Building a superpotential for a Cornell potential with a softened coupling for charmonium, one function at a time

In the continuum in three dimensions, H = −0.625∇² + V(r), in GeV and GeV⁻¹, for two quarks of mass 1.6, with V(r) = −0.6(1 − e^(−4r))/r + 0.16r. Bound the lowest level E with ℓ = 0 and with ℓ = 1 by factorizing H. Errors are relative to the kinetic energy.

Bounds are rounded outwards (lower ones down, upper ones up). Errors come from the printed numbers, unless stated otherwise.

For ℓ = 0 and any φ(r), let A = d/dr − 1/r + φ. On reduced radial functions H = 0.625A†A + L, where L = V + 0.625(φ′ + 2φ/r − φ²), so E ≥ inf L (Barta), as A†A ≥ 0. If the solution of Au = 0 has a finite norm and energy, it gives the upper bound ⟨L⟩. Maximizing inf L is a convex problem. Of 32 candidate terms, each step adds the one that does best and can be rounded and proved in interval arithmetic, with near ties going to the shorter formula. A few of the others, picked by rank, are compared with it, using unrounded and uncertified optima. The tables give each step's bounds, L at a few radii, and the time to round and prove the lower bound. Errors are measured from the middle of the node count's interval.

1. Alone, √(0.5 + r) leaves an error of 5.3%. Using r/√(0.25 + r²) instead would make it 5.2 times as large, and using a constant instead would make it 7.0 times as large. With φ = 0.486√(0.5 + r), L = −0.6/r − 0.07381125 + 0.0123775r + 0.6075√(0.5 + r)/r + 0.151875/√(0.5 + r) + 0.6e^(−4r)/r ≥ 0.215, tightest at r ≈ 0.84. Here u = r exp(−0.324(0.5 + r)^(3/2)).
2. Adding r e^(−4r²) removes 49% of the error. That gain would be 86% as large with r/√(1 + r²), 39% with 1/(5 + r) and under 1% with 1/r. With φ = 0.483√(0.5 + r) − 0.2r e^(−4r²), L = −0.6/r − 0.0729028125 + 0.014194375r + 0.60375√(0.5 + r)/r + 0.1509375/√(0.5 + r) + 0.6e^(−4r)/r + 0.12075r√(0.5 + r)e^(−4r²) − 0.375e^(−4r²) + r²e^(−4r²) − 0.025r²e^(−8r²) ≥ 0.2237, tightest at r ≈ 1.3. Here u = r exp(−0.322(0.5 + r)^(3/2) − 0.025e^(−4r²)).
3. Adding e^(−2r) removes 29% of the error. That gain would be 70% as large with r/√(4 + r²), 7.6% with √r and under 1% with 1/r. With φ = 0.4823√(0.5 + r) − 0.1r e^(−4r²) − 0.056e^(−2r), φ′ = 0.24115/√(0.5 + r) + 0.1(8r² − 1)e^(−4r²) + 0.112e^(−2r) and L ≥ 0.2263, tightest at r ≈ 0.54, 1.1 and 4.1.
4. Adding r e^(−r²) removes 76% of the error. That gain would be 91% as large with r e^(−2r). With φ = 0.47975√(0.5 + r) + 0.08r e^(−4r²) − 0.3e^(−2r) + 0.0522r e^(−r²), φ′ = 0.239875/√(0.5 + r) + 0.08(1 − 8r²)e^(−4r²) + 0.6e^(−2r) + 0.0522(1 − 2r²)e^(−r²) and L ≥ 0.2312, tightest at r ≈ 0.66, 1.5 and 3.6.

A validated node count gives 0.232706119 < E < 0.232706120, with a kinetic energy near 0.336.
step | lower | error | upper | error | L(0.3) | L(0.96) | L(1.8) | L(2.9) | L(5) | time
1 | 0.215 | 5.3% | 0.23337 | 0.20% | 0.513 | 0.217 | 0.227 | 0.224 | 0.218 | 10 ms
2 | 0.2237 | 2.7% | 0.23300 | 0.087% | 0.3252 | 0.2312 | 0.2278 | 0.2271 | 0.2256 | 30 ms
3 | 0.2263 | 1.9% | 0.23291 | 0.061% | 0.3371 | 0.2274 | 0.2301 | 0.2282 | 0.2274 | 50 ms
4 | 0.2312 | 0.45% | 0.23270675 | 0.00019% | 0.2348 | 0.2339 | 0.2324 | 0.2322 | 0.2341 | 80 ms

Refitting without one term multiplies the final unrounded error by 410 (√(0.5 + r)), 2.0 (r e^(−4r²)), 5.6 (e^(−2r)) and 4.6 (r e^(−r²)). At step 4 the dual optimum (uncertified), the lowest-energy distribution that these terms can't rule out, puts probabilities 0.014, 0.154, 0.540 and 0.292 at r ≈ 0.253, 0.634, 1.48 and 3.58. Its ⟨r⟩ ≈ 1.95 and ⟨V⟩ ≈ −0.111 compare with the true 1.90 and −0.103.

For ℓ = 1, L = V + 0.625(φ′ + 4φ/r − φ²).

1. Alone, √r leaves an error of 2.0%. Using √(1 + r) instead would make it 3.7 times as large, and using a constant instead would make it 12 times as large. With φ = 0.424√r, L = −0.6/r + 1.1925/√r + 0.04764r + 0.6e^(−4r)/r ≥ 0.6314, tightest at r ≈ 3.0. Here u = r² exp(−106r^(3/2)/375).
2. Adding r e^(−0.5r) removes 62% of the error. That gain would be 122% as large with r/√(4 + r²) (which couldn't be rounded and proved). With φ = 0.44√r − 0.0355r e^(−0.5r), L = −0.6/r + 1.2375/√r + 0.039r − 0.1109375e^(−0.5r) + 0.01109375r e^(−0.5r) + 0.019525r^(3/2) e^(−0.5r) − 0.00078765625r²e^(−r) + 0.6e^(−4r)/r ≥ 0.6359, tightest at r ≈ 0.77 and 3.5. Here u = r² exp(−22r^(3/2)/75 − 0.142e^(−0.5r) − 0.071r e^(−0.5r)).
3. Adding r e^(−0.2r) removes 93% of the error. That gain would be about as large with r/√(25 + r²). With φ = 0.471√r − 0.04287r e^(−0.5r) − 0.02994r e^(−0.2r), φ′ = 0.2355/√r + 0.021435(r − 2)e^(−0.5r) + 0.005988(r − 5)e^(−0.2r) and L ≥ 0.63847, tightest at r ≈ 1.0, 3.0 and 5.5.

A validated node count gives 0.638673562 < E < 0.638673563, with a kinetic energy near 0.361.
step | lower | error | upper | error | L(0.8) | L(2) | L(3) | L(4.3) | L(7) | time
1 | 0.6314 | 2.0% | 0.63884 | 0.046% | 0.6519 | 0.6386 | 0.6314 | 0.6404 | 0.6985 | 9 ms
2 | 0.6359 | 0.77% | 0.638693 | 0.0054% | 0.6361 | 0.6404 | 0.6364 | 0.6377 | 0.6649 | 30 ms
3 | 0.63847 | 0.056% | 0.63867412 | 0.00015% | 0.64058 | 0.63884 | 0.63848 | 0.63853 | 0.63890 | 60 ms

At step 3 the dual optimum (uncertified), the lowest-energy distribution that these terms can't rule out, puts probabilities 0.10, 0.75 and 0.15 at r ≈ 1.05, 2.92 and 5.66. Its ⟨r⟩ ≈ 3.14 and ⟨V⟩ ≈ 0.277 compare with the true 3.13 and 0.278.

These factorizations alone put the excitation energy between 0.4057 and 0.4075.